Second-order bounds on the occupation of 3b₁ in H₂CP

H₂CP is planar (yz), with C–P in that order along the twofold axis z. It has C–H = 1.10 Å, C–P = 1.66 Å and ∠HCP = 123°. Ĥ is the Coulomb Hamiltonian of 9 electrons (14 more are frozen) in 9 orbitals: 6a₁² 2b₂² 7a₁² 2b₁² 3b₂¹ of Hartree–Fock (ROHF) in cc-pVDZ, and the 4 virtual combinations closest to the STO-3G space. Its rounded integrals define a finite-basis problem, not the continuum one. Energies are in Eh, with totals counted from E(ROHF) = −379.714 Eh. The spin-averaged Fock levels are 6a₁ −0.711 (44% on P), 2b₂ −0.594 (53% on C), 7a₁ −0.459 (69% on P), 2b₁ −0.361 (51% on C), 3b₂ −0.135 (96% on P), 3b₁ 0.186 (51% on P), 8a₁ 0.530, 4b₂ 0.646 (51% on H) and 9a₁ 0.650 (46% on C). Percentages are uncertified weights of orbitals on sets of like atoms and, below, of vectors in excitations i → a of the ROHF determinant (only the largest are listed).

ψ is the lowest of 2252 ²B₂ states (in C₂v), and A is the occupation of 3b₁, the number of electrons in that orbital. Operators are projected on these states. Enclose ⟨A⟩ in ψ with a width quadratic in the error of the trial states φ: configuration interaction truncated by excitation rank. A sharp floor under the second level may be used. Bounds are rounded outwards. Widths are taken from the printed bounds; other table entries, intermediate steps and diagnostics use unrounded values.

As exceptions, shares of the width and ratios quoted in the text come from the printed numbers. The bound s on the sine of φ's angle to ψ is rounded up.

The one-electron matrix of A has the rounded eigenvalues 0 (×8), 1. Filling the unrounded ones from either end with 5 up spins and 4 down spins gives A₋ = 0 ≤ A ≤ A₊ = 2. The second ²B₂ level (96% 2b₁ → 3b₁), rounded down, is β = 0.129. A verified Cholesky factorization of Ĥ − β plus a rank-one term proves that only ψ lies below it (this step needs the whole matrix, and is not timed below). Let E and a be the means in φ, r = (Ĥ − E)φ, σ = ‖r‖ and f = (A − a)φ. By Temple and Eckart, the sine of φ's angle to ψ is at most s = σ/√(σ² + (β − E)²).

For x ⊥ φ, subtracting [Ĥ, |x⟩⟨φ| − |φ⟩⟨x|] from A leaves ⟨A⟩ unchanged since ψ is an eigenstate (the hypervirial theorem). In φ, the mean becomes a′ = a − 2⟨r, x⟩ and the spread ρ = ‖f − Kx‖, where K is Ĥ − E projected off φ. Splitting ψ along and across φ then puts ⟨A⟩ between a′ ∓ 2sρ + s²(A∓ − a′ ∓ 2σ‖x‖), and solving Kx ≈ f removes the term linear in s.

CISDTQ5 has E = −0.0777 and σ = 0.01040, so s = 0.01040/√(0.01040² + 0.2067²) ≈ 0.0503. It has a = 0.07919, ‖f‖ = 0.3644 and ⟨r, f⟩ = 0. On f, K has mean 0.78247 and root mean square 0.86768, so the best multiple is x = (0.78247/0.86768²) f = 1.04 f, with ρ = 0.3644×√(1 − (0.78247/0.86768)²) ≈ 0.157. With x minimizing ρ among m vectors f, Kf, …:
m | ms | ρ | ‖x‖ | a′ | 2sρ | lower | upper
0 | – | 0.364 | 0 | 0.07919 | 0.0366 | 0.042 | 0.121
1 | 11 | 0.157 | 0.379 | 0.07919 | 0.0158 | 0.063 | 0.100
2 | 19 | 0.0855 | 0.512 | 0.07946 | 0.00859 | 0.070 | 0.093
4 | 28 | 0.0433 | 0.581 | 0.07924 | 0.00435 | 0.074 | 0.089
8 | 41 | 0.0161 | 0.645 | 0.07927 | 0.00162 | 0.0774 | 0.0858
16 | 62 | 0.000418 | 0.667 | 0.07928 | 4.20×10⁻⁵ | 0.0790 | 0.0843
32 | 100 | 2.71×10⁻⁷ | 0.667 | 0.07928 | 2.72×10⁻⁸ | 0.0790 | 0.0842

At m = 16 the bounds are 0.07928 − 4.20×10⁻⁵ − 0.00253×(0.079 + 0.014) and 0.07928 + 4.20×10⁻⁵ + 0.00253×(1.921 + 0.014). The two terms in ρ are then 1.6% of the width, against 93% at m = 0. The last x is 60% 2b₁² → 3b₁² and 32% 2b₁ → 3b₁, and its largest contributions to a′ − a are 1.1×10⁻⁵ (6a₁ 2b₂² 7a₁ 2b₁² → 3b₁² 4b₂² 9a₁²), 9.8×10⁻⁶ (6a₁² 2b₂² 2b₁² → 3b₁² 4b₂² 9a₁²) and 7.6×10⁻⁶ (2b₂² 7a₁² 2b₁² → 3b₁² 8a₁² 4b₂²).

Diagonalization gives 0.07929, from which these errors are counted. Each row uses the first m within 15% of its best width, and the last column divides its width by 0.0793, the distance from ROHF's 0 to the uncertified true 0.0793 (A₋ or A₊ marks a bound no better than that):
φ | dimension | σ | s | error of a | of the last a′ | width at m = 0 | m used | lower | upper | relative width
ROHF | 1 | 0.331 | 0.932 | −0.079 | −0.079 | 1.8 | 0 | A₋ | 1.8 | 23
CIS | 15 | 0.330 | 0.930 | −0.072 | −0.073 | 1.9 | 0 | A₋ | 1.9 | 24
CISD | 129 | 0.0981 | 0.436 | −0.011 | −0.0026 | 0.74 | 8 | 0.02 | 0.48 | 5.8
CISDT | 553 | 0.0868 | 0.392 | −0.0082 | −0.0020 | 0.64 | 8 | 0.03 | 0.41 | 4.8
CISDTQ | 1317 | 0.0164 | 0.0792 | −0.00024 | −3.4×10⁻⁵ | 0.13 | 16 | 0.078 | 0.092 | 0.18
CISDTQ5 | 1951 | 0.0104 | 0.0503 | −9.8×10⁻⁵ | −1.2×10⁻⁵ | 0.079 | 16 | 0.0790 | 0.0843 | 0.067
CISDTQ56 | 2205 | 0.00145 | 0.00704 | −1.3×10⁻⁶ | −1.5×10⁻⁷ | 0.011 | 16 | 0.07928 | 0.07940 | 0.0015

For ROHF and CIS the commutator gains less than 15%. From CIS to CISDTQ56, s falls 130-fold, the plain width 170-fold and the corrected one 16000-fold. The largest changes of occupation from ROHF are 2b₂ −0.022, 7a₁ −0.020, 2b₁ −0.076, 3b₁ +0.079 and 9a₁ +0.018 (uncertified).

Changing C–P from 1.66 Å, with new orbitals, CISDTQ56 gives:
C–P | ROHF | range | s | m | ρ | a′ | lower | upper
1.40 Å | 0 | [0, 2] | 0.0033 | 16 | 8.8×10⁻⁵ | 0.048074 | 0.048072 | 0.048096
1.90 Å | 0 | [0, 2] | 0.013 | 32 | 1.7×10⁻⁶ | 0.12327 | 0.12325 | 0.12355
2.20 Å | 0 | [0, 2] | 0.018 | 32 | 1.4×10⁻⁵ | 0.22370 | 0.22363 | 0.22423
2.70 Å | 0 | [0, 2] | 0.012 | 32 | 0.00045 | 0.64930 | 0.64920 | 0.64949

So ⟨A⟩ rises at each step from 1.40 Å to 2.70 Å.